Searching for the best lower bound from a fixed number of operators: 7 electrons in 6 orbitals of the cyanomethyl radical

The cyanomethyl radical (C₂H₂N, SMILES [CH2]C#N, with its heavy atoms numbered from the left). It lies in the yz plane. Bond lengths in Å: C2–N 1.16. We keep 7 electrons in 6 atom-centred combinations of ROHF/6-31G* orbitals of the doublet, and freeze the other 14. They are 1 = sp(N), 2 = px(C2), 3 = px(N), 4 = py(C2), 5 = py(N), 6 = px(C1).

Let a_p and b_p remove an up and a down electron from orbital p, and E_pq = a_p†a_q + b_p†b_q. Then H = Σ h_pq E_pq + ½ Σ (pq|rs) (E_pq E_rs − δ_qr E_ps) is defined by these rounded integrals, with h_pq = h_qp and (pq|rs) = (qp|rs) = (rs|pq). Any others are set to zero. That can drop small repulsion integrals. With that and the rounding, this H is only a model of the active space. Energies are in millihartree.
h11 = −3419, h22 = −2632, h33 = −3293, h44 = −2611, h55 = −3288, h66 = −1780, h23 = −157, h26 = −102, h36 = 5, h45 = −160
(11|11) = 764, (11|22) = 323, (11|33) = 654, (11|44) = 324, (11|55) = 655, (11|66) = 180, (22|22) = 650, (22|33) = 385, (22|44) = 577, (22|55) = 374, (22|66) = 329, (33|33) = 736, (33|44) = 374, (33|55) = 662, (33|66) = 202, (44|44) = 640, (44|55) = 385, (44|66) = 322, (55|55) = 739, (55|66) = 205, (66|66) = 588
(12|12) = 5, (13|13) = 91, (14|14) = 5, (15|15) = 92, (23|23) = 8, (24|24) = 34, (26|26) = 5, (35|35) = 38, (45|45) = 8
(11|23) = −19, (11|26) = −10, (11|36) = 12, (11|45) = −22, (22|23) = −8, (22|26) = −7, (22|36) = −2, (22|45) = −7, (33|23) = −9, (33|26) = −12, (33|36) = 12, (33|45) = −11, (44|23) = −7, (44|26) = −7, (44|45) = −7, (55|23) = −9, (55|26) = −11, (55|36) = 10, (55|45) = −12, (66|23) = −9, (66|36) = 8, (66|45) = −10
(12|13) = −12, (13|16) = 3, (14|15) = −12, (23|45) = 5, (24|35) = 5

E₀ is the lowest energy of this finite-basis H for 7 electrons with total spin 1/2. ⟨H⟩ is linear in the moments γ_pq = ⟨E_pq⟩ and Γ(pq|rs) = ⟨E_pq E_rs⟩ − δ_qr γ_ps, the spin-free one- and two-electron reduced density matrices (RDMs). As H is real, we can take the state to be real, with γ_pq = γ_qp and Γ(pq|rs) = Γ(rs|pq) = Γ(qp|sr). Minimizing ⟨H⟩ over all values of the moments that meet a chosen set of necessary conditions is a semidefinite program, and gives a lower bound (the variational 2-RDM method, or bootstrap).

Our operators are the excitations E_pq, the triplet excitations M_pq = √6 b_p†a_q, the singlet pairs S_pq = b_q a_p + b_p a_q, the triplet pairs T_pq = √6 a_q a_p, the hole pairs S† and T†, and c_p = √2 a_p and c†. The square roots only clear fractions. Averaging a state over all directions of its spin leaves γ and Γ unchanged, so we always do so, for trial states too. Then γ and Γ determine the averages of our operators' products. Normal ordering gives
⟨E_pq†E_rs⟩ = δ_pr γ_qs + Γ(qp|rs)
⟨M_pq†M_rs⟩ = 3δ_pr γ_qs − Γ(qp|rs) − 2Γ(qs|rp)
⟨S_pq†S_rs⟩ = Γ(pr|qs) + Γ(ps|qr)
⟨T_pq†T_rs⟩ = Γ(pr|qs) − Γ(ps|qr)
⟨c_p†c_q⟩ = γ_pq
For holes, add 2δ_pq w_rs + 2δ_rs w_pq − δ_ps w_rq − δ_rq w_ps to each Γ(pq|rs), where w = δ − γ.

The N-representability conditions that we impose are:
- Sum rules, two for the number of electrons and one for the total spin: Σ γ_pp = 7, Σ_r Γ(pq|rr) = 6γ_pq and Σ Γ(pq|qp) = −12.
- Box bounds: 0 ≤ γ_pp ≤ 2, 0 ≤ Γ(pp|qq) ≤ 4, and any other γ is within ±1 and Γ within ±2.
- ⟨A†A⟩ ≥ 0 for each single operator A above.
- The square O†O has ⟨O†O⟩ ≥ 0 for every real combination O of the operators in a chosen basis, so that their moment matrix ⟨A†B⟩ is positive semidefinite. It has a block for each type of operator, and the constant 1 counts as type E. Complete blocks give the P (S, T), Q (S†, T†) and G (E, M) conditions.

This H is small enough to diagonalize, so we do that first. To make a trial state, we take the main kets of the exact lowest state, and optimize and round their amplitudes. This trial state, which we don't normalize, gives an upper bound. In its kets, pq creates the singlet pair a_p†b_q† + a_q†b_p†, pp creates a_p†b_p†, and a lone p creates a_p†.
ψ = 50|11 23 45 6⟩ + 47|11 22 55 6⟩ + 45|11 33 45 6⟩ + 44|11 33 44 6⟩ + 40|11 23 55 6⟩ + 37|11 22 45 6⟩ + 31|11 23 44 6⟩ − 26|11 22 45 3⟩ + 26|11 33 55 6⟩ − 23|11 22 55 3⟩ − 20|11 45 66 3⟩ − 18|11 26 45 3⟩ + 18|11 33 45 2⟩ − 18|11 55 66 3⟩ + 17|11 33 44 2⟩ − 16|11 22 44 3⟩ + 16|11 22 44 6⟩ − 16|11 26 55 3⟩ − 14|11 55 66 2⟩ − 12|11 44 66 3⟩ − 11|11 26 44 3⟩ + 11|11 33 55 2⟩ − 10|11 45 66 2⟩ + 5|11 24 35 6⟩ − 5|22 33 55 6⟩ − 4|11 44 66 2⟩ − 4|33 44 55 6⟩ − 3|22 33 45 6⟩ − 3|23 44 55 6⟩
Its energy is U ≈ −12524.390, and its correlation energy, counted from the determinant of its most occupied natural orbitals, is 82. The orbitals hold 2.00, 0.99, 1.06, 0.91, 1.09 and 0.96 electrons, each rounded separately. By the gap we mean U minus the lower bound, and by a gain or loss a rise or fall of the lower bound. We also solve with complete blocks beforehand, and use that bound and E₀ to judge our progress and decide when to stop.

We start with the operators that act only within orbitals {2, 3, 4, 5}:
Block E: 1, E22, E23, E24, E25, E32, E33, E34, E35, E42, E43, E44, E45, E52, E53, E54, E55
Block M: M22, M23, M24, M25, M32, M33, M34, M35, M42, M43, M44, M45, M52, M53, M54, M55
Block S: S22, S23, S24, S25, S33, S34, S35, S44, S45, S55
Block S†: S22†, S23†, S24†, S25†, S33†, S34†, S35†, S44†, S45†, S55†
Block T: T23, T24, T25, T34, T35, T45
Block T†: T23†, T24†, T25†, T34†, T35†, T45†
Block c: all but c1 and c6
Block c†: all but c1† and c6†
The bound is then −13789.

We may add 13 operators, and want the smallest gap. We first choose them greedily. At each step we look for single operators or small groups that would rule out the current minimizer, and shortlist them, mainly by cheap estimates that use ψ. We try each candidate by solving again, and keep the one that raises the bound most per operator. Those that we show or work through are picked afterwards: the winner, and a sample that favours large gains and violations. Choices are made before rounding, and ties or very near ties are broken arbitrarily. Gains, losses and computed bounds follow from the rounded gaps, so a very small gain or loss shows as zero. Moments, matrix entries, weights and other diagnostics are each rounded from unrounded values, so they can disagree in the last digits, or show as zero when small. Numbers are computed in floating point unless they are called proved. Proved bounds are rounded outwards, and the windows between them come from the printed numbers, as do percentages. By the minimizer we mean the optimal moments, taken near their analytic centre if they aren't unique.

In tables, O combines the new operators, and perhaps some already in the basis, so that its square has a negative average at the minimizer.

Steps 1 and 2, showing only what we keep:
step | gap | add | O | ⟨O†O⟩ | in ψ | gain
1 | 1265 | S11† | S11† + S33† | −7.8 | 0.50 | 476
2 | 789 | M11 | M11 + 0.8 M45 + 0.8 M54 | −16 | 0.2 | 137

The dual solution is a certificate: it writes ⟨H⟩ as the bound plus nonnegative terms, such as weighted squares. A term's slack is its value in ψ, so the slacks add up to the gap and show where the bound, or ψ, falls short. In a tight certificate, an operator's square can therefore have a large weight only if the operator nearly annihilates ψ. A certificate's split into squares isn't unique, so squares that we quote in different places can come from different splits.

Step 3. The gap is 652. We try 30 candidates, and show 11.
Slack in each block or other part of the certificate, leaving out any that rounds to zero: box bounds 457, single operators 136, E 22, M 7, S 2, S† 11, T† 17.
Terms with most slack, taking at most one from each block: 288(1 − γ26) has 166; 24(2 + Γ(33|36)) has 49.
(a) The minimizer has Γ(13|16) = −2 (−0.01 in ψ; coefficient 6 in ⟨H⟩, counting every term with this moment), Γ(11|11) = 0.29 (2.00 in ψ), γ11 = 1.14, γ33 = 1.31, γ66 = 1.19, Γ(33|66) = 2.14 and Γ(36|63) = −0.71. For O = S11† + 0.9 S36†,
⟨O†O⟩ = [4 − 4γ11 + 2Γ(11|11)] + 0.81[2 − γ33 − γ66 + Γ(33|66) + Γ(36|63)] + 3.6Γ(13|16) = 0.02 + 0.75 − 7.20 = −6.43, against 0.20 in ψ.
Adding S36† would constrain γ26, Γ(33|36), Γ(26|33), Γ(13|16) and γ36, whose box-bound terms have slack 166 + 49 + 15 + 12 + 10 = 252. It gains 30.
(b) The minimizer has Γ(11|23) = 2 (1.67 in ψ; coefficient −38 in ⟨H⟩), γ22 = 1.21, Γ(23|23) = 0.14 and Γ(23|32) = −0.22. For O = E11 − 0.8 E32 − 0.7 E23,
⟨O†O⟩ = [γ11 + Γ(11|11)] + 0.64[γ22 + Γ(23|32)] + 0.49[γ33 + Γ(23|32)] − 3Γ(11|23) + 1.12Γ(23|23) = 1.43 + 0.63 + 0.53 − 6.00 + 0.16 = −3.25, against 0.89 in ψ.
Adding E11 would constrain Γ(11|23) and Γ(11|45), whose box-bound terms have slack 3 + 1 = 4. It gains 122.
(c) The minimizer has Γ(22|36) = 2 (−0.19 in ψ; coefficient −4 in ⟨H⟩), γ36 = −1 (−0.03 in ψ; coefficient 10 in ⟨H⟩), Γ(22|33) = 1.34, Γ(22|66) = 0.81, Γ(23|62) = 0 and Γ(26|62) = −0.40. For O = M23 + 0.9 M26,
⟨O†O⟩ = [3γ33 − 2Γ(22|33) − Γ(23|32)] + 0.81[3γ66 − 2Γ(22|66) − Γ(26|62)] + 1.8[3γ36 − 2Γ(22|36) − Γ(23|62)] = 1.47 + 1.90 − 12.60 = −9.23, against 2.3 in ψ.
Adding M26 would constrain γ26, Γ(26|33), Γ(26|55), γ36 and 2 more, whose box-bound terms have slack 166 + 15 + 12 + 10 + 16 = 219. It gains 7.
Gains from other candidates: E11, E36 and E63 → 277; E26, E62 and E66 → 305; E36 → 106; M36 → 37; M63 → 62; S66 → 8; T26† → 28; c6 → 46.
We keep E11, which counts the electrons in sp(N). The new certificate has E11 in the square of E33 + E55 + 0.79 E11 − 4.29 + …, with weight 392.

Step 4. The gap is 530. We try 29 candidates, and show 10.
(a) The minimizer has Γ(13|61) = −2 (0.03 in ψ; coefficient 6 in ⟨H⟩), Γ(11|36) = −2 (−0.06 in ψ; coefficient 24 in ⟨H⟩), γ11 = 1.99, γ33 = 1.06, Γ(11|11) = 1.99, Γ(33|66) = 1.06 and Γ(36|63) = −0.38. For O = M11 − 0.9 M63,
⟨O†O⟩ = [3γ11 − 3Γ(11|11)] + 0.81[3γ33 − 2Γ(33|66) − Γ(36|63)] + 1.8[Γ(11|36) + 2Γ(13|61)] = 0.00 + 1.17 − 10.80 = −9.63, against 1.5 in ψ.
Adding M63 would constrain Γ(33|36), Γ(11|36), Γ(36|55), Γ(26|33) and 2 more, whose box-bound terms have slack 49 + 47 + 39 + 15 + 21 = 171. It gains 52.
(b) The minimizer has γ36 = −1 (−0.03 in ψ; coefficient 10 in ⟨H⟩), γ26 = 1 (0.42 in ψ; coefficient −204 in ⟨H⟩), γ22 = 0.94, γ23 = 0.93 and γ66 = 1.00. For O = c2 − c3 − c6,
⟨O†O⟩ = γ22 + γ33 + γ66 − 2γ23 − 2γ26 + 2γ36 = 0.94 + 1.06 + 1.00 − 1.86 − 2.00 − 2.00 = −2.86, against 0.43 in ψ.
Adding c6 would constrain γ26 and γ36, whose box-bound terms have slack 166 + 10 = 176. It gains 168.
Gains from other candidates: E36 → 82; E62 → 47; M26 → 6; S26 → 0; S26† and S66† → 54; S36† → 23; S66† → 10; T26 → 0.
We keep c6, which takes an electron from px(C1).

Step 5. The gap is 362. We try 30 candidates, and show 12.
Slack by part: box bounds 244, single operators 10, E 47, M 5, S 1, S† 5, T 1, T† 6, c 43.
Terms with most slack: 24(2 − Γ(22|36)) has 52; the square of c2 − 0.71 c6 − 0.54 c3 with weight 170 has 43; 20(2 − Γ(36|44)) has 40.
(a) The minimizer has Γ(26|66) = −2 (0.18 in ψ; coefficient 0 in ⟨H⟩) and Γ(26|33) = 2 (0.45 in ψ; coefficient −24 in ⟨H⟩). For A = E26, B = E62, C = E33 and D = E66,
⟨A†A⟩ = γ66 + Γ(26|62) = 0.00
⟨A†B⟩ = Γ(26|26) = −2, ⟨B†B⟩ = γ22 + Γ(26|62) = 0.17
⟨A†C⟩ = Γ(26|33) = 2, ⟨B†C⟩ = Γ(26|33) = 2, ⟨C†C⟩ = γ33 + Γ(33|33) = 1.03
⟨A†D⟩ = Γ(26|66) = −2, ⟨B†D⟩ = γ26 + Γ(26|66) = −1, ⟨C†D⟩ = Γ(33|66) = 0.86, ⟨D†D⟩ = γ66 + Γ(66|66) = 1.00
So O = A + 0.9B − 0.8C + 0.6D has ⟨O†O⟩ = −13, against 1.5 in ψ.
Adding E26, E62 and E66 would constrain Γ(26|66), γ26, Γ(26|33), Γ(26|55) and 2 more, whose box-bound terms have slack 30 + 28 + 15 + 12 + 17 = 102. They gain 128, and separately they gain 63, 48 and 0.
(b) The minimizer has Γ(36|44) = 2 (−0.01 in ψ; coefficient 0 in ⟨H⟩), Γ(33|36) = −2 (0.03 in ψ; coefficient 24 in ⟨H⟩), γ33 = 0.86, γ44 = 0.81, Γ(33|33) = 0.17, Γ(33|44) = 0.80, Γ(36|63) = −0.30 and Γ(44|44) = 0.22. For O = E63 − 0.8 E44 + 0.7 E33,
⟨O†O⟩ = [γ33 + Γ(36|63)] + 0.64[γ44 + Γ(44|44)] + 0.49[γ33 + Γ(33|33)] − 1.6Γ(36|44) + 1.4Γ(33|36) − 1.12Γ(33|44) = 0.56 + 0.66 + 0.50 − 3.20 − 2.80 − 0.90 = −5.18, against 0.72 in ψ.
Adding E63 would constrain Γ(22|36), Γ(36|44), Γ(33|36) and Γ(11|36), whose box-bound terms have slack 52 + 40 + 8 + 8 = 108. It gains 74.
Gains from other candidates: E26 → 63; E26 and E62 → 128; M36 → 26; M36, M63 and M66 → 73; M63 → 29; S46 → 0; S56 → 0; S26† and S66† → 52; S36† → 20; c6† → 35.
We keep E63, which moves an electron from px(N) to px(C1).

Step 6. The gap is 287.9. We try 29 candidates, and show 8.
The off-diagonal moments that lower the minimizer's energy most, relative to ψ, are γ26 = 1 (0.42 in ψ; coefficient −204 in ⟨H⟩), Γ(26|33) = 2 (0.45 in ψ; coefficient −24 in ⟨H⟩), Γ(26|55) = 2 (0.46 in ψ; coefficient −22 in ⟨H⟩) and Γ(11|26) = 2 (0.84 in ψ; coefficient −20 in ⟨H⟩).
The minimizer has Γ(36|45) = 1.27 (−0.02 in ψ; coefficient 0 in ⟨H⟩), γ33 = 0.88, γ66 = 1.00, Γ(33|55) = 0.91, Γ(35|46) = 0, Γ(35|53) = −0.54, Γ(44|66) = 0.85 and Γ(46|64) = −0.85. For O = M53 + 0.9 M46,
⟨O†O⟩ = [3γ33 − 2Γ(33|55) − Γ(35|53)] + 0.81[3γ66 − 2Γ(44|66) − Γ(46|64)] − 1.8[Γ(35|46) + 2Γ(36|45)] = 1.36 + 1.74 − 4.57 = −1.47, against 3.0 in ψ.
Adding M46 would constrain γ26, whose box-bound term has slack 49. It gains 0.0.
Other candidates:
add | O | ⟨O†O⟩ | in ψ | gain
E26, E62 | E26 + E62 − 0.8 E33 | −10 | 1.3 | 157.5
E36 | E36 − 0.8 E32 − 0.6 E22 + 0.6 E23 | −2.3 | 1.3 | 36.1
M62 | M62 + 0.9 M33 + 0.7 M22 | −10 | 1.1 | 22.7
M63 | M63 + 0.9 M23 | −9.1 | 1.8 | 48.9
S46 | S46 − 0.8 S24 | −1.4 | 0.37 | 0.0
S36† | S11† + 0.8 S36† | −5.2 | 0.15 | 20.3
c6† | c2† + 0.9 c6† + 0.8 c3† | −1.7 | 0.41 | 53.7
We keep E26 and E62.

Steps 7 to 12, showing only what we keep:
step | gap | add | O | ⟨O†O⟩ | in ψ | gain
7 | 130.4 | M66 | M22 − 0.9 M23 + 0.8 M66 | −3.0 | 1.3 | 40.0
8 | 90.4 | M36 | M11 − 0.8 M36 | −5.8 | 1.0 | 19.8
9 | 70.6 | E36 | E36 + 0.6 E26 + 0.5 E62 − 0.4 E32 | −1.0 | 0.23 | 23.1
10 | 47.5 | S36† | S11† + S36† | −7.7 | 0.24 | 12.1
11 | 35.4 | S66† | S66† − 0.9 S36† + 0.7 S22† | −0.54 | 0.32 | 3.9
12 | 31.5 | S26† | S66† + 0.6 S26† + 0.5 S22† + 0.4 S45† | −0.54 | 0.34 | 7.1

With 13 operators added, the bound is −12548.81 and the gap is 24.42.

Later choices can make earlier ones redundant, so we next try swaps. We take out each of the added operators in turn, try up to 20 likely others in its place, and list the best of them. For up to seven rounds we make the best swap, unless it gains very little. After the first round, a table may show only the best swap and a random sample of the others.

Swap 1. The gap is 24.42.
Slack by part: single operators 0.1, E 7.8, M 9.2, S 1.5, S† 5.5, T 0.3.
Terms with most slack: the square of M22 − 0.66 M23 − 0.4 M55 − 0.38 M44 + … with weight 31 has 6; the square of S11† + 0.2 S55† + 0.16 S66† + 0.12 S22† + … with weight 138 has 3.5; the square of E55 + 0.76 E33 + 0.73 E11 − 3.09 + … with weight 276 has 2.7.
take out | gap without it | put in | gap then
E11 | 237.5 | E66 | 24.42
E26 | 38.0 | S26 | 30.1
E36 | 32.7 | M26 | 28.85
E62 | 72.0 | M26 | 52.6
E63 | 32.0 | T36 | 26.10
M11 | 174.8 | M63 | 173.7
M36 | 42.7 | M63 | 29.61
M66 | 65.0 | M26 | 47.7
S11† | 512 | S11 | 133.0
S26† | 31.5 | M26 | 26.72
S36† | 38.0 | T36 | 35.6
S66† | 35.1 | S66 | 32.8
c6 | 24.42 | T36 | 23.01
Without c6, the minimizer has Γ(23|36) = −0.34 (−0.26 in ψ; coefficient 0 in ⟨H⟩), Γ(26|33) = 0.52 (0.45 in ψ; coefficient −24 in ⟨H⟩), Γ(22|33) = 0.77, Γ(23|32) = 0.41, Γ(33|66) = 0.99 and Γ(36|63) = −0.66. For O = T23 + 0.5 T36,
⟨O†O⟩ = [Γ(22|33) − Γ(23|32)] + 0.25[Γ(33|66) − Γ(36|63)] + [Γ(23|36) − Γ(26|33)] = 0.360 + 0.413 − 0.860 = −0.087, against 0.045 in ψ.
We swap c6 for T36.

Swap 2. The gap is 23.01.
Off the diagonal, the energy is lowered most by γ26 = 0.47 (0.42 in ψ; coefficient −204 in ⟨H⟩), Γ(24|24) = −0.08 (0.00 in ψ; coefficient 34 in ⟨H⟩) and Γ(35|53) = −0.64 (−0.57 in ψ; coefficient 38 in ⟨H⟩).
take out | gap without it | put in | gap then
E11 | 237.5 | E66 | 23.01
E26 | 34.2 | S26 | 28.13
E36 | 32.7 | T36† | 28.02
E62 | 71.5 | M26 | 49.7
E63 | 26.10 | T36† | 24.50
M11 | 173.4 | T36† | 171.7
M36 | 35.7 | M63 | 23.29
M66 | 56.2 | M62 | 36.9
S11† | 511 | S11 | 131.3
S26† | 30.5 | M26 | 24.94
S36† | 35.6 | M62 | 34.3
S66† | 33.1 | S66 | 29.66
T36 | 24.42 | M63 | 23.26
These swaps would gain very little, if anything, so we stop.

A greedy search favours the blocks that it has already opened. So for each block that lacks more than 6 operators at the start, we also try filling it first, and using the others only once it stops gaining. In both stages we undo any last steps that gain little per operator. These are the operators picked, with the gap after each:
Block E first: E11 → 1148; E26 and E62 → 961; E36 → 819; E14, E15 and E51 → 532; E12, E13 and E31 → 249.9; E63 → 199.4; E16 → 173.5; E21 → 162.0.
Block M first: M11 → 1128; M63 → 1066; M36 → 983; M62 and M66 → 890; M12, M13 and M31 → 714; M46 → 663; M26 → 616; M21 → 593; M16 → 577; M61 → 551.
Block S first: S11 → 834; S36 → 783; S14 and S15 → 701; S12 and S13 → 631; S66 → 600; S16 → 576; S26 → 553; E11 → 480; E26 → 318; M26 → 231.7; S11† → 136.7.
Block S† first: S11† → 789; S26†, S36† and S66† → 687; S14† and S15† → 612; S12† and S13† → 543; S16† → 525; E11 → 419; c6 → 263.1; E62 → 160.2; E63 → 92.0.
Block T first: we find no operator or small group in it that is worth adding.
Block T† first: T26† → 1237; T46† → 1195; T36† → 1192; T56† → 1192; T14† and T15† → 1139; T12† and T13† → 1089; S11† → 612; E11 → 490; T36 → 340; E36 → 205.6; E26 → 145.9.
We also try a beam search, with a tighter shortlist. It extends each basis by only its most promising candidates, and keeps the best four such bases of each size, counting those with equal gaps as one. It picks these, with the gap after each: S11† → 789; M11 → 652; E36 → 546; E26, E62 and E66 → 205.5; M26 → 104.4; M63 → 62.7; M62 → 46.1; S36† → 32.7; M66 → 24.05; E63 → 21.19; S11 → 20.67.

We can also work downwards, by completing blocks and then repeatedly dropping the new operators that the certificate needs least, until few enough are left:
blocks completed | new operators | gap with them all | left after pruning | gap
all | 84 | 12.62 | E36, E46, E56, E64, E65, E66, S26, S66, S11†, S26†, S36†, S66†, T36 | 206.0
We also try completing block E or block M, but even that doesn't beat the greedy choice, so we don't prune them.

The best choice that we kept is E26, E36, E62, E63, E66, M11, M26, M62, M63, M66, S11, S11† and S36†, with a gap of 20.67 against the greedy 24.42. It has 8 operators in common with the greedy choice.

Completing every block, which gives all of P, Q and G, would leave a gap of 12.62. Adding the T1 and T2 conditions as well, ⟨O†O + OO†⟩ ≥ 0 for every cubic O, would leave 4.05.

The sum-of-squares certificate for the conditions that we chose, rounded to rational numbers and verified in exact arithmetic, proves E₀ ≥ −12545.06. These are some of its main squares:
weight | operator | slack
348 | E66 + 0.46 E22 + 0.35 E44 − 1.4 + … | 1.6
267 | E22 + 0.45 E44 − 0.29 E23 − 1.28 + … | 2.3
126 | E44 + 0.45 E54 − 0.4 E45 − 0.76 + … | 1.0
47 | E55 − 0.82 E33 − 0.52 E54 + 0.47 E32 + … | 0.5
44 | M22 − 0.51 M26 − 0.45 M23 + 0.38 M33 + … | 4.4
25 | M55 − 0.52 M54 + 0.4 M45 + 0.35 M44 + … | 0.8
The operator E44 − 0.9 E45 takes an electron from the antibonding combination of py(C2) and py(N), φ4 − 0.9φ5 (where φ_p is orbital p), which holds only 0.06 electrons. So its square averages to only 0.15 in ψ, against 1.2 for E44 alone.
The operator E55 − 1.1 E54 takes an electron from the antibonding combination of py(N) and py(C2), φ5 − 1.1φ4, which holds only 0.06 electrons. So its square averages to only 0.18 in ψ, against 1.6 for E55 alone.
The operator M55 + 0.9 M45 puts an electron into the bonding combination of py(N) and py(C2), φ5 + 0.9φ4, which already holds 1.94 electrons. So its square averages to only 0.16 in ψ, against 1.8 for M55 alone.

With the trial state, we have proved −12545.06 ≤ E₀ ≤ −12524.39, a window of 20.67, or 25% of ψ's correlation energy. Our earlier diagonalization gave E₀ ≈ −12526.11, so the lower bound is off by 18.95 and the upper by 1.72.